Grand potential of free fermions on the Cairo pentagonal lattice at T = 1/4

The infinite Cairo pentagonal lattice has sites A to F in each cell (r₁,r₂). The bonds are A–B, A–C, A–E(0,−1), B–C(1,0), B–D, B–F(0,−1), C–E, D–E, D–F, E–F(−1,0) and their translates, where a bare letter means cell 0. Spinless fermions hop with the one-particle matrix h, whose elements are −1 on every bond, at zero chemical potential. With Boltzmann's constant 1, bound W = −T ln 2 − Ω, where Ω is the grand potential per site.

Bounds are rounded outwards (lower ones down, upper ones up), and the gaps between them come from the printed numbers.

Over h's eigenvalues ε, Ω = ⟨ε⟩/2 − T⟨ln 2cosh(ε/2T)⟩. So W is the mean of g(x) = (1/4) ln cosh(2√x) over the spectrum of x = h². As a sum of T ln(1 + x/ν²) over Matsubara frequencies ν, g has derivatives of alternating sign. The absolute entries of h map the site weights (4, 5, 4, 4, 5, 4) to (14, 16, 14, 14, 16, 14), at most 7/2 times as much, so x ≤ 49/4.

Summing the squares in a row of hᵏ gives the diagonal of h²ᵏ.
At A, C, D and F, h²: 3×1² = 3; h⁴: 3² + 8×1² = 17; h⁶: 2×6² + 5² + 18×1² = 115; h⁸: 17² + 8×8² + 12×2² + 18×1² = 867.
At B and E, h²: 4×1² = 4; h⁴: 4² + 8×1² = 24; h⁶: 4×6² + 20×1² = 164; h⁸: 24² + 4×9² + 4×8² + 16×2² + 16×1² = 1236.

For k = 0, 1, …, the moments mₖ = ⟨xᵏ⟩ begin 1, 10/3, 58/3, 394/3, 990, 24350/3, 213706/3, 1977538/3. The means of (49/4 − x)xᵏ begin 107/12, 43/2, 211/2, 3713/6, 24065/6, 169163/6.

A Gauss, Radau or Lobatto rule replaces the spectrum by a few weighted nodes with the same moments up to order K, fixing none, one or both ends of x's range as nodes. The others are the roots of a polynomial that is orthogonal under the weight which vanishes at those ends. The rule integrates a Hermite interpolant of g, whose remainder has one sign, so rules with a node at 0 give lower bounds and the others upper bounds.
K = 1: Lobatto gives (107/147) g(0) + (40/147) g(49/4), so W ≥ 0.429.
   Gauss gives g(10/3), so W ≤ 0.740.
K = 2: Radau gives (37/87) g(0) + (50/87) g(29/5), so W ≥ 0.592.
   Radau gives 0.9063 g(258/107) + 0.09372 g(49/4) ≈ 0.547 + 0.148, so W ≤ 0.695.
K = 3: Lobatto gives 0.3702 g(0) + 0.5967 g(211/43) + 0.03309 g(49/4) ≈ 0 + 0.5575 + 0.0522, so W ≥ 0.609.
   Gauss, from the roots of 37x² − 301x + 288, gives 0.6240 g(1.108) + 0.3760 g(7.028) ≈ 0.223 + 0.433, so W ≤ 0.656.
K = 4: Radau, from the roots of 9x² − 107x + 266, gives (125/399) g(0) + 0.4991 g(3.540) + 0.18764 g(8.3488) ≈ 0 + 0.3831 + 0.2386, so W ≥ 0.621.
   Radau, from the roots of 34449x² − 233977x + 156576, gives 0.5322 g(0.7526) + 0.45043 g(6.039) + 0.017345 g(49/4) ≈ 0.1427 + 0.4754 + 0.0273, so W ≤ 0.646.
K = 5: Lobatto, from the roots of 9786x² − 94257x + 180847, gives 0.27916 g(0) + 0.40539 g(2.645) + 0.30460 g(6.987) + 0.010849 g(49/4) ≈ 0 + 0.2596 + 0.3498 + 0.0171, so W ≥ 0.626.
   Gauss, from the roots of 2000x³ − 30113x² + 110649x − 49312, gives 0.4604 g(0.5155) + 0.4542 g(5.027) + 0.085433 g(9.5136) ≈ 0.0918 + 0.4305 + 0.1170, so W ≤ 0.640.
K = 6: Radau, from the roots of 12328x³ − 215848x² + 1041459x − 1197467, gives 0.233761 g(0) + 0.320203 g(1.67661) + 0.391862 g(5.74136) + 0.0541738 g(10.0908) ≈ 0 + 0.15227 + 0.40158 + 0.07666, so W ≥ 0.6305.
   Radau, from the roots of 29685596x³ − 389103185x² + 1249370301x − 468954592, gives 0.4306 g(0.4314) + 0.4140 g(4.453) + 0.1489 g(8.223) + 0.006505 g(49/4) ≈ 0.0743 + 0.3651 + 0.1877 + 0.0103, so W ≤ 0.6374.

Gaps are relative to the last row's midpoint, W ≈ 0.634, and some odd K are skipped.
K | W ≥ | W ≤ | gap/W
6 | 0.6305 | 0.6374 | 1.1%
7 | 0.6315 | 0.6354 | 0.62%
8 | 0.6325 | 0.6348 | 0.36%
10 | 0.63332 | 0.63403 | 0.11%
12 | 0.63352 | 0.63377 | 0.039%
14 | 0.633604 | 0.633686 | 0.013%
16 | 0.633631 | 0.633660 | 0.0046%
18 | 0.633640 | 0.633651 | 0.0017%
20 | 0.6336432 | 0.6336469 | 0.00058%
These rules and 20 exact moments took 0.3 s. The high-temperature series begins 5/3 − 58/9 + 6304/135 − 2992/7 ≈ −385.5, with growing terms. At K = 8, knowing only x ≤ 49/2 gives W ≤ 0.6351, and having no ceiling W ≤ 0.6354, which multiply the gap by 1.1 and 1.3.

The derivatives of ½√x tanh(√x/2T) and of √x alternate too. At K = 20, the first gives the energy −0.771642 ≤ ⟨H − μN⟩ ≤ −0.771605 per site, hence for the entropy s = (⟨H − μN⟩ − Ω)/T, 0.14115 ≤ s ≤ 0.14132. The second gives −0.7908 ≤ Ω ≤ −0.7857 at T = 0.